Is there a complete gap above band 3 of a hexagonal lattice with plane group p3?

An atom in the infinite continuum has H = −∇² + V with

V = 0.6 [cos x + cos y + cos(x − y)] + 0.2 [cos(2x − y) + cos(x − 2y) + cos(x + y)] − 0.1 [sin(3x − y) − sin(2x − 3y) − sin(x + 2y)].

The coordinates are the phases bᵢ·r of the cell's reciprocal basis, so ∇² = ∂x² + ∂x∂y + ∂y², with energies in units of ħ²b₁²/2m. Reciprocal vectors G = (h, j) have integer entries, and |G|² = h² + hj + j². Bound Δ = min E₄(k) − max E₃(k), over the whole Brillouin zone of the primitive cell.

Bounds are rounded outwards (lower ones down, upper ones up), and squared distances are rounded up. Percentages and bounds on Δ come from the printed numbers, unless marked “before rounding” or “by slope”.

Term by term V ≥ −(0.6×3 + 0.2×3 + 0.1×3) = −2.7, and subdividing the cell proves V ≥ v = −0.95. Treated as separate oscillators (uncertified), the wells give no gap above band 3, to the digits shown.

well at (in units of π) | per primitive cell | V | curvatures κ | quanta √(2κ) | lowest level
(0.97, 0.12) | 3 | −0.949 | 1.25, 1.33 | 1.58, 1.63 | 0.656
(2/3, 4/3) | 1 | −0.560 | 0.459, 0.459 | 0.958, 0.958 | 0.398

Symmetry and time reversal leave 1/6 of the zone, a triangle with corners Γ = (0, 0), K′ = (2/3, −1/3) and K = (1/3, 1/3), where |k|² ≤ 1/3. Plane waves up to a cutoff give upper bounds. On the rest H(k) ≥ d(G) = (|G| − |k|max)² − 0.95. If every d exceeds 1.3, subtracting Σ V|G⟩⟨G|V/(d − 1.3) over them (Schur) gives a lower matrix, whose levels below 1.3 are lower bounds at every k. Where a coarse search puts the edges, the two matrices give:

G² up to | waves | least d | E₃ at Γ | E₄ at Γ
3 | 13 | (√4 − 0.577)² − 0.95 ≈ 1.1 | ≤ 0.5601, no lower bound | ≤ 0.5990, no lower bound
4 | 19 | (√7 − 0.577)² − 0.95 ≈ 3.3 | [0.5416, 0.5516] | [0.5835, 0.5949]
13 | 55 | (√16 − 0.577)² − 0.95 ≈ 10.8 | [0.547978, 0.547995] | [0.5908558, 0.5908600]
27 | 97 | (√28 − 0.577)² − 0.95 ≈ 21.3 | [0.5479843, 0.5479845] | [0.5908572, 0.5908574]

With 97 waves, the symmetry points and corners show that Δ ≤ 0.5909 − 0.5479 = 0.043:

k | levels for V = 0 | lower bands, roughly | E₃ | E₄
Γ | 0, 1 (×6) | −0.272, 0.548 | [0.5479, 0.5480] | [0.5908, 0.5909]
M = (1/2, 0) | 1/4 (×2), 3/4 (×2) | −0.125, 0.040 | [0.4633, 0.4634] | [0.8444, 0.8445]
K′ | 1/3 (×3), 4/3 (×3) | −0.047, −0.041 | [0.3871, 0.3872] | [1.1583, 1.1584]

In between, use that H(k) − |k|² is affine in k. Cut the domain into six cells and freeze the three lowest states of each centre. Their top Ritz value is at least E₃ and convex in k, so the corners prove E₃ ≤ 0.6092:

corners | top Ritz value there
Γ, (1/3, −1/6), (1/6, 1/6) | 0.5931, 0.5797, 0.5797
(1/6, 1/6), (1/3, −1/6), (1/3, 1/12) | 0.5369, 0.6092, 0.4754
(1/6, 1/6), (1/3, 1/12), K | 0.4863, 0.4816, 0.4136
(1/3, −1/6), (1/2, 0), (1/3, 1/12) | 0.5420, 0.4734, 0.5117
(1/3, −1/6), K′, (1/2, 0) | 0.4939, 0.4216, 0.5387
(1/3, 1/12), (1/2, 0), K | 0.4702, 0.5203, 0.4376

For E₄, cut the domain afresh, and in each cell add to the lower matrix a large multiple of the projector on the centre's three lowest states. That has rank three, so the least eigenvalue μ is still at most E₄. For any point c, μ − |k − c|² is concave in k, so its least value at the corners bounds the whole cell. With rounded entries this gives E₄ ≥ 0.5752:

corners | μ there | c | squared distance to c | least difference
Γ, (1/12, −1/24), (1/12, 1/12) | 0.5752, 0.6478, 0.7520 | Γ | 0, 0.0053, 0.0209 | 0.5752
(1/12, −1/24), (1/6, −1/12), (1/12, 1/12) | 0.6636, 0.7454, 0.7200 | (1/12, −1/24) | 0, 0.0053, 0.0157 | 0.6636
(1/12, 1/12), (1/6, −1/12), (1/6, 1/6) | 0.7567, 0.6879, 0.8917 | (1/6, −1/12) | 0.0209, 0, 0.0625 | 0.6879
(1/6, −1/12), (1/3, −1/6), (1/6, 1/6) | 0.7430, 0.8612, 0.7873 | (0.17, −0.05) | 0.0013, 0.0213, 0.0463 | 0.7410
(1/6, 1/6), (1/3, −1/6), K | 0.8930, 0.6696, 1.0975 | (1/3, −1/6) | 0.0834, 0, 0.2500 | 0.6696
(1/3, −1/6), K′, K | 0.8561, 1.0283, 0.7390 | (0.33, 0.2) | 0.1333, 0.2183, 0.0183 | 0.7207

Conversely, E₃ ≥ 0.54798432 at Γ and E₄ ≤ 0.59085739 there too, so Δ ≤ 0.04287307. The slack is the distance to that, as a share of its size. Now bisect the worst cell repeatedly, each half keeping its parent's bound if that is better. Here the corner values and distances aren't rounded. For comparison, the last column uses only that √(E + 0.95) has slope at most 1 in k, with at least as many cells.

cells | max E₃ ≤ | min E₄ ≥ | Δ ≥ | slack | time | Δ ≥, by slope
1 + 1 | 0.6745 | 0.5725 | −0.1020 | 338% | 13 ms | −1.3250
6 + 6 | 0.6092 | 0.5752 | −0.0340 | 179% | 0.1 s | −0.5826
24 + 24 | 0.5573 | 0.5908 | 0.0335 | 22% | 0.4 s | −0.2104
100 + 24 | 0.548074 | 0.590856 | 0.042782 | 0.21% | 0.8 s | −0.0280
400 + 24 | 0.54798444 | 0.59085657 | 0.04287213 | 0.0022% | 2.2 s | 0.0247

So 0.04287213 ≤ Δ ≤ 0.04287307, and the gap is complete. Before rounding, the cutoff's uncertainty in the two levels behind the upper bound makes up 22% of this interval. Discarding the cells whose bounds rule them out puts the maximum within 0.0015 of Γ and the minimum within 0.00029 of Γ, up to symmetry.

The same proof at other depths gives:

V scaled by | max E₃ | min E₄ | Δ
0.25 | [0.8961, 0.8964] | [0.7939, 0.7941] | [−0.1025, −0.1020]
0.5 | [0.7855, 0.7858] | [0.7976, 0.7977] | [0.0118, 0.0122]
0.75 | [0.6692, 0.6693] | [0.6947, 0.6948] | [0.0254, 0.0256]
1 | [0.54798432, 0.54798444] | [0.59085657, 0.59085739] | [0.04287213, 0.04287307]

The gap opens between 0.25 and 0.5 times this depth.